Quantum free energy of scalar vibrations on the hexagonal close-packed lattice at T = 1/10

The infinite hexagonal close-packed lattice has sites A and B in each cell (r₁,r₂,r₃). The bonds are A–A(1,0,0), A–A(0,1,0), A–A(1,−1,0), A–B, A–B(1,0,0), A–B(0,1,0), A–B(0,0,−1), A–B(1,0,−1), A–B(0,1,−1), B–B(1,0,0), B–B(0,1,0), B–B(1,−1,0) and their translates, where a bare letter means cell 0. Each site has one displacement u, with mass 1. Bonds have energy ½κ(u − u′)², with κ = 1 on every bond. With ħ and Boltzmann's constant 1, bound W, the excess of the quantum over the classical free energy per mode.

Bounds are rounded outwards (lower ones down, upper ones up), and the gaps between them come from the printed numbers.

W is the mean of g = T ln(sinh y/y), y = 5√x, over the eigenvalues x = ω² of D, the matrix of force constants. As a sum of T ln(1 + x/ν²) over Matsubara frequencies ν, g(x) has derivatives of alternating sign. The largest absolute row sum of D is 24, so x ≤ 24.

Summing the squares in a row of Dᵏ gives the diagonal of D²ᵏ.
D²: 12² + 12×1² = 156; D⁴: 156² + 12×20² + 6×4² + 2×3² + 18×2² + 18×1² = 29340; D⁶: 2112² + 12×333² + 6×120² + 2×90² + 18×54² + 6×24² + 12×21² + 12×9² + 18×6² + 6×5² + 36×3² + 6×2² + 18×1² = 5957184.

For k = 0, 1, …, the moments mₖ = ⟨xᵏ⟩ begin 1, 12, 156, 2112, 29340, 415152, 5957184, 86441472. The means of (24 − x)xᵏ begin 12, 132, 1632, 21348, 289008, 4006464.

A Gauss, Radau or Lobatto rule replaces the spectrum by a few weighted nodes with the same moments up to order K, fixing none, one or both ends of x's range as nodes. The others are the roots of a polynomial that is orthogonal under the weight which vanishes at those ends. The rule integrates a Hermite interpolant of g, whose remainder has one sign, so rules with a node at 0 give lower bounds and the others upper bounds.
K = 1: Lobatto gives (1/2) g(0) + (1/2) g(24), so W ≥ 1.030.
   Gauss gives g(12), so W ≤ 1.378.
K = 2: Radau gives (1/13) g(0) + (12/13) g(13), so W ≥ 1.333.
   Radau gives (12/13) g(11) + (1/13) g(24) ≈ 1.20753 + 0.15849, so W ≤ 1.367.
K = 3: Lobatto gives (15/272) g(0) + 0.9175 g(136/11) + (7/256) g(24) ≈ 0 + 1.286 + 0.056, so W ≥ 1.342.
   Gauss, from the roots of x² − 20x + 84, gives (1/4) g(6) + (3/4) g(14) ≈ 0.2262 + 1.1315, so W ≤ 1.358.
K = 4: Radau, from the roots of 7x² − 157x + 809, gives (17/809) g(0) + 0.32950 g(8.0223) + 0.649482 g(14.4063) ≈ 0 + 0.35646 + 0.99640, so W ≥ 1.3528.
   Radau, from the roots of 15x² − 283x + 1073, gives 0.2001 g(5.255) + 0.79412 g(13.611) + (17/2921) g(24) ≈ 0.1667 + 1.1784 + 0.0120, so W ≤ 1.3571.
K = 5: Lobatto, from the roots of 1073x² − 22980x + 110583, gives 0.01687 g(0) + 0.27832 g(7.3013) + 0.702859 g(14.1153) + 0.001951 g(24) ≈ 0 + 0.28427 + 1.06546 + 0.00402, so W ≥ 1.3537.
   Gauss, from the roots of 17x³ − 480x² + 3939x − 8292, gives 0.08506 g(3.233) + 0.395709 g(10.1765) + 0.51923 g(14.826) ≈ 0.05189 + 0.49415 + 0.81008, so W ≤ 1.3562.
K = 6: Radau, from the roots of 691x³ − 21457x² + 203764x − 561995, gives 0.008411 g(0) + 0.12465 g(4.8417) + 0.4244332 g(11.16455) + 0.442505 g(15.0459) ≈ 0 + 0.098607 + 0.560156 + 0.696343, so W ≥ 1.35510.
   Radau, from the roots of 3731x³ − 101175x² + 785804x − 1521493, gives 0.07201 g(2.909) + 0.35384 g(9.5911) + 0.573705 g(14.6176) + 0.0004443 g(24) ≈ 0.04098 + 0.42644 + 0.88768 + 0.00092, so W ≤ 1.35602.

Gaps are relative to the last row's midpoint, W ≈ 1.36, and some odd K are skipped.
K | W ≥ | W ≤ | gap/W
6 | 1.35510 | 1.35602 | 0.068%
7 | 1.35525 | 1.35584 | 0.043%
8 | 1.35554 | 1.35581 | 0.020%
10 | 1.355658 | 1.355750 | 0.0068%
12 | 1.355695 | 1.355731 | 0.0026%
14 | 1.355708 | 1.355723 | 0.0011%
16 | 1.3557132 | 1.3557195 | 0.00046%
These rules and 16 exact moments took 0.1 s. The Wigner–Kirkwood series begins 5 − 325/6 + 220000/189 − 2546875/84 ≈ −29205, with growing terms. Over a range of T, K = 8 gives:
T | W ≥ | W ≤
2/5 | 0.856697 | 0.856700
1/5 | 1.143368 | 1.143426
1/10 | 1.35554 | 1.35581
1/20 | 1.49614 | 1.49666
1/40 | 1.58369 | 1.58441

Doubling the mass of every B changes the moments to 1, 9, 387/4, 4617/4, 234357/16, …, and K = 16 then gives 1.1235034 ≤ W′ ≤ 1.1235123. The reduced isotopic partition-function ratio r per B has ln r = 2(W − W′)/T, so 4.64401 ≤ ln r ≤ 4.64433, where Bigeleisen and Mayer's first-order formula gives 25.0.